A sum of squares for two coupled anharmonic coordinates

(a) A particle in two dimensions has H = −∇² + V with V = x²y²/2 + y⁴/4 + 2x² (ħ²/2m = 1). E₀ is its lowest energy. Enclose E₀ between a sum of squares and a Gaussian.
(b) As in (a), with V = x²y²/2 + 4y⁴ + 2x².
(c) As in (a), with V = x²y²/2 + 9y⁴ + 2x².

Bounds are rounded outwards (lower ones down, upper ones up). Gaps and percentages come from the rounded numbers as printed.

(a) For any real vector field W, H = ΣAᵢ†Aᵢ + U with Aᵢ = ∂ᵢ + Wᵢ and U = V + div W − |W|². So E₀ ≥ min U.

W = (2x/3, 2y/3) has div W = 4/3 and |W|² = 4x²/9 + 4y²/9, so
  U = x²y²/2 + y⁴/4 + 14x²/9 − 4y²/9 + 4/3
    = (1/4)(y² − 8/9)² + x²y²/2 + 14x²/9 + 92/81
and E₀ ≥ 92/81 > 1.135.

W = (7x/5, 3y/5) has div W = 2 and |W|² = 49x²/25 + 9y²/25, so
  U = x²y²/2 + y⁴/4 + x²/25 − 9y²/25 + 2
    = (1/4)(y² − 18/25)² + x²y²/2 + x²/25 + 1169/625
and E₀ ≥ 1169/625 > 1.870.

Upper bound. Let ψ² be Gaussian with variances (α, β) and mean 0, so that its kinetic energy is 1/(4α) + 1/(4β). Here ⟨V⟩ = αβ/2 + 3β²/4 + 2α. With α = 1/3 and β = 1/2, E₀ ≤ (3/4 + 1/2) + (1/12 + 3/16 + 2/3) = 35/16 < 2.188.

So 1.870 ≤ E₀ ≤ 2.188, a gap of 15% of the zero-point energy. Numerically (uncertified) E₀ ≈ 2.1744. On the same scale the lower bounds 1.135 and 1.870 miss it by 48% and 14%, and the upper by 0.63%.

(b) W = (7x/5, 7y/5) has div W = 14/5 and |W|² = 49x²/25 + 49y²/25, so
  U = x²y²/2 + 4y⁴ + x²/25 − 49y²/25 + 14/5
    = 4(y² − 27/100)² + x²y²/2 + x²/25 + y²/5 + 6271/2500
and E₀ ≥ 6271/2500 > 2.50.

W = (7x/5, 8y/5) has div W = 3 and |W|² = 49x²/25 + 64y²/25, so
  U = x²y²/2 + 4y⁴ + x²/25 − 64y²/25 + 3
    = 4(y² − 8/25)² + x²y²/2 + x²/25 + 1619/625
and E₀ ≥ 1619/625 > 2.59.

Upper bound. Here ⟨V⟩ = αβ/2 + 12β² + 2α. With α = 2/5 and β = 1/5, E₀ ≤ (5/8 + 5/4) + (1/25 + 12/25 + 4/5) = 639/200 < 3.20.

So 2.59 ≤ E₀ ≤ 3.20, a gap of 19% of the zero-point energy. Numerically (uncertified) E₀ ≈ 3.137. On the same scale the lower bounds 2.50 and 2.59 miss it by 20% and 17%, and the upper by 2.0%.

(c) W = (7x/5, 7y/5) has div W = 14/5 and |W|² = 49x²/25 + 49y²/25, so
  U = x²y²/2 + 9y⁴ + x²/25 − 49y²/25 + 14/5
    = 9(y² − 3/25)² + x²y²/2 + x²/25 + y²/5 + 1669/625
and E₀ ≥ 1669/625 > 2.670.

W = (7x/5, 2y) has div W = 17/5 and |W|² = 49x²/25 + 4y², so
  U = x²y²/2 + 9y⁴ + x²/25 − 4y² + 17/5
    = 9(y² − 2/9)² + x²y²/2 + x²/25 + 133/45
and E₀ ≥ 133/45 > 2.955.

Upper bound. Here ⟨V⟩ = αβ/2 + 27β² + 2α. With α = 1/3 and β = 1/6, E₀ ≤ (3/4 + 3/2) + (1/36 + 3/4 + 2/3) = 133/36 < 3.695.

So 2.955 ≤ E₀ ≤ 3.695, a gap of 20% of the zero-point energy. Numerically (uncertified) E₀ ≈ 3.6500. On the same scale the lower bounds 2.670 and 2.955 miss it by 27% and 19%, and the upper by 1.2%.